Two-mode Rabi model: bounds on ⟨a†a⟩

A doublet (σz = ±1, σ₊ = σ₋† = |↑⟩⟨↓|) couples to untruncated oscillators a and b. In units of a's quantum,
H = a†a + b†b + 2.5σz + 0.6(ab + a†b†)(σ₊ + σ₋).
Enclose ⟨a†a⟩ in the lowest of the states that H connects to |0,0,↓⟩ (no quanta in a, none in b).

Bounds are rounded outwards (lower ones down, upper ones up), and pivots are rounded down. Widths come from the printed numbers.

abσ₊ annihilates |0,0,↓⟩, and a†b†σ₊ and a†b†σ₋ alternately generate |0,0,↓⟩, |1,1,↑⟩, |2,2,↓⟩, |3,3,↑⟩, |4,4,↓⟩, …. In this chain d(n) = ⟨n|H|n⟩ and β(n) = ⟨n−1|H|n⟩², counting sites from 0.
|2j,2j,↓⟩: d(2j) = 2j + 2j − 2.5 = 4j − 2.5, β(2j) = 0.36(2j)².
|2j+1,2j+1,↑⟩: d(2j+1) = (2j+1) + (2j+1) + 2.5 = 4j + 4.5, β(2j+1) = 0.36(2j+1)².
Thus d = −2.5, 4.5, 1.5, 8.5, 5.5, 12.5, 9.5, 16.5, … and β = 0, 0.36, 1.44, 3.24, 5.76, 9, 12.96, 17.64, ….

The lowest state is a trial state for H + εa†a, whose lowest level therefore obeys E(ε) ≤ E(0) + ε⟨a†a⟩. So E(0) is needed from above, and E(±ε) from below. The state ψ = (200, −18, 6, −1) has Σψ² = 40361 and Σdψ² = −100000 + 1458 + 54 + 8.5 = −98479.5, and the links subtract 2(3600√0.36 + 108√1.44 + 6√3.24) ≥ 4600.8, so ⟨H⟩ ≤ (−98479.5 − 4600.8)/40361 ≤ −2.5539. Its own value of a†a, (324 + 72 + 3)/40361 ≈ 0.00989, is no bound.

For ε = 0.05, d(2j) = 4.1j − 2.5 and d(2j+1) = 4.1j + 4.55. For any weight q > 0, a link can lower the energy by at most qψ(n)² + (β/q)ψ(n−1)², by a completed square. So H ≥ diag R, with R(n) = d(n) − q(n) − β(n+1)/q(n+1) and q(0) = 0. The weights q(2j) = 1.6(2j) and q(2j+1) = 1.6(2j+1) give
R(2j) = 4.1j − 2.5 − 1.6(2j) − 0.225(2j+1) = 0.45j − 2.725,
R(2j+1) = 4.1j + 4.55 − 1.6(2j+1) − 0.225(2j+2) = 0.45j + 2.5.
Beyond site 3, R(n) ≥ R(4) = −1.825 ≥ x = −2.5537, so there the pivots of H − x, eliminated inwards by p(n) = d(n) − x − β(n+1)/p(n+1), are at least q(n). From q(4) = 6.4, rounding down:
p(3): 11.2037 − 5.76/6.4 → 10.3037
p(2): 4.1537 − 3.24/10.3037 → 3.8392
p(1): 7.1037 − 1.44/3.8392 → 6.7286
p(0): 0.0537 − 0.36/6.7286 → 0.0001
All are positive, so E(0.05) ≥ −2.5537.

For ε = −0.05, d(2j) = 3.9j − 2.5 and d(2j+1) = 3.9j + 4.45. The same q gives R(2j) = 0.25j − 2.725 and R(2j+1) = 0.25j + 2.4. Beyond site 3, R(n) ≥ R(4) = −2.225 ≥ x = −2.5546, and from q(4) = 6.4:
p(3): 10.9046 − 5.76/6.4 → 10.0046
p(2): 3.9546 − 3.24/10.0046 → 3.6307
p(1): 7.0046 − 1.44/3.6307 → 6.6079
p(0): 0.0546 − 0.36/6.6079 → 0.0001
So E(−0.05) ≥ −2.5546.

Hence ⟨a†a⟩ ≥ (−2.5537 + 2.5539)/0.05 = 0.004 and ⟨a†a⟩ ≤ (−2.5539 + 2.5546)/0.05 = 0.014. With more digits in the energies, and ⟨a†a⟩ ≈ 0.00976 as the scale:
last site kept | ε | lower | upper | width/⟨a†a⟩
1 | ±0.1 | −0.03 | 0.24 | 28
1 | ±0.01 | −0.34 | 0.36 | 72
1 | ±0.001 | −3.45 | 3.47 | 709
3 | ±0.1 | 0.00928 | 0.01026 | 0.10
3 | ±0.01 | 0.0075 | 0.0120 | 0.46
3 | ±0.001 | −0.012 | 0.032 | 4.5
8 | ±0.1 | 0.00949 | 0.01006 | 0.058
8 | ±0.01 | 0.009735 | 0.009792 | 0.0058
8 | ±0.001 | 0.0097604 | 0.0097664 | 6.1e-4

The curvature −E″(0) ≈ 0.0055 adds about 0.0055|ε| to the width at small ε, while errors in the energies are divided by |ε|. From the row with last site 8 and ε = ±0.001, 0.0097604 ≤ ⟨a†a⟩ ≤ 0.0097664.